The 2sσ level of NC¹²⁺ at R = 1 bohr

An electron in ℝ³ has H = −½Δ − 7/r_A − 6/r_B in atomic units, with A and B fixed 1 apart. In ξ = r_A+r_B and η = r_B−r_A, 2sσ has axial angular momentum m = 0, one node in ξ and no node in η. We enclose the 2sσ eigenvalue E.

Bounds are rounded outwards (lower ones down, upper ones up). Gaps and percentages come from the printed numbers, unless stated otherwise.

At R = 0 the level is the 2s state of charge 13, at −169/8. At large R, 2sσ becomes A's n = 2 parabolic state with n₁ = 1, n₂ = 0, at −49/8.

With E = −2p², 2r_Ar_B(H−E) splits into
X = −∂(ξ²−1)∂ + p²(ξ²−1) − 13ξ on ξ > 1 and Y = −∂(1−η²)∂ + p²(1−η²) − η on |η| < 1.
Let α be X's second eigenvalue, and β Y's lowest. Both grow with p, and they cancel at the p of 2sσ. So any p and λ with α ≥ λ ≥ −β prove E ≥ −2p², and the reverse inequalities prove the reverse.

For a lower bound take p = 2.31 and λ = −2.45, and put ν = 13/2p = 650/231 and x = 4.62(ξ−1). Expand in Laguerre functions, f = e^(−x/2) Σ cₖLₖ(x). X is the diagonal 9.24(k+1/2) − ν(ν−1) − 13, plus D†D with D = x d/dx + x/2 − 419/231. D†D is a sum of squares that link neighbouring k. Dropping the squares that reach k ≥ 3 can only lower X + 2.45. It leaves a diagonal tail ≥ 16.6 and this form, exact in the proof and rounded here:
−11.03c₀² − 1.794c₁² + 7.446c₂² + (1.814c₀ + c₁)² + (0.8139c₁ + 2c₂)².
Gaussian elimination, here and below on the exact form, gives the pivots −7.74 (c₀), 0.293 (c₁), 2.41 (c₂). Each negative one counts an eigenvalue under λ, and with one negative pivot, α ≥ −2.45.

On series Σ (2l+1)uₗPₗ(η) of Legendre polynomials, Y − 2.45 has the form Σ [(2l+1)(l²+l−3.45)uₗ² + (l+1)(uₗ−uₗ₊₁)² + 5.3361(l+1)(l+2)(uₗ−uₗ₊₂)²/(2l+3)]. Dropping the squares that reach l ≥ 4 leaves a tail ≥ 16.55 and this symmetric 4×4 band matrix:
l | diagonal | to l+1 | to l+2 | pivot
0 | 1.107 | −1 | −3.557 | 1.11
1 | 5.053 | −2 | −6.403 | 4.15
2 | 21.31 | −3 | – | 3.33
3 | 69.25 | – | – | 22.8
With no negative pivot, β ≥ 2.45 and E ≥ −2(2.31)² ≥ −10.68.

For an upper bound keep every square, but set the coefficients with k ≥ 3 or l ≥ 4 to zero, which can only raise α and β. At p = 2.28, λ = −2.65 and ν = 325/114, X + 2.65 gives
−11.07c₀² − 1.947c₁² + 7.173c₂² + (1.851c₀ + c₁)² + (0.8509c₁ + 2c₂)² + (−0.1491c₂)²,
with pivots −7.64 (c₀), 0.226 (c₁), −1.63 (c₂), so α < −2.65. Y − 2.65 gives Σ [(2l+1)(l²+l−3.65)uₗ² + (l+1)(uₗ−uₗ₊₁)² + 5.1984(l+1)(l+2)(uₗ−uₗ₊₂)²/(2l+3)], which is about −0.48 at (u₀, u₁, u₂, u₃) = (19, 7, 3, 1). So β < 2.65 and E < −10.39.

Keeping N Laguerre and L Legendre terms, and tuning p, gives these bounds on E. The spreads are the distances between the two bounds on α, and on β, at the true p.
N | L | α spread | β spread | lower | upper | gap/(−E) | time
0 | 0 | – | – | −16.1 | none | – | 6 ms
3 | 2 | 0.0005 | 3 | −13.5 | −10.0 | 34% | 9 ms
3 | 4 | 0.0005 | 0.2 | −10.60 | −10.44 | 1.5% | 8 ms
3 | 6 | 0.0005 | 0.0007 | −10.44789 | −10.44691 | 0.0094% | 7 ms
4 | 8 | 9×10⁻⁶ | 7×10⁻⁷ | −10.4470758 | −10.4470681 | 7.4×10⁻⁵% | 7 ms
5 | 8 | 3×10⁻⁷ | 7×10⁻⁷ | −10.44707138 | −10.44707053 | 8.1×10⁻⁶% | 6 ms
The first row, with no squares, solves 6p + 6.5/p − 42.25/p² = 14. With long cuts but one whole group of squares omitted, the bound is −13.4 without p²(1−η²) (28% too low), −11.8 without D†D (13% too low) and −10.92 without (1−η) (4.5% too low).

Uncertified, the eigenfunctions of X and Y for 2sσ have ⟨ξ⟩ = 1.665, ⟨ξ²⟩ = 3.111, ⟨η⟩ = 0.623 and ⟨η²⟩ = 0.567. So ⟨1/r_A⟩ = 2(1.665 + 0.623)/(3.111 − 0.567) = 1.80, ⟨1/r_B⟩ = 2(1.665 − 0.623)/(3.111 − 0.567) = 0.819. Their unrounded values give ⟨−½Δ⟩ = 7.06 and, by the virial theorem, dE/dR = 3.4.

Stretching NC¹²⁺ in 2sσ, cuts that reach a gap of 0.01% before rounding give:
R | p | N | L | E
0.5 | 1.3 | 4 | 5 | [−13.212, −13.211]
1 | 2.3 | 3 | 6 | [−10.448, −10.446]
1.5 | 3.2 | 3 | 7 | [−9.2558, −9.2552]
2.5 | 5.1 | 3 | 9 | [−8.1730, −8.1726]
4 | 7.7 | 3 | 11 | [−7.4786, −7.4782]
8 | 15 | 3 | 14 | [−6.8370, −6.8364]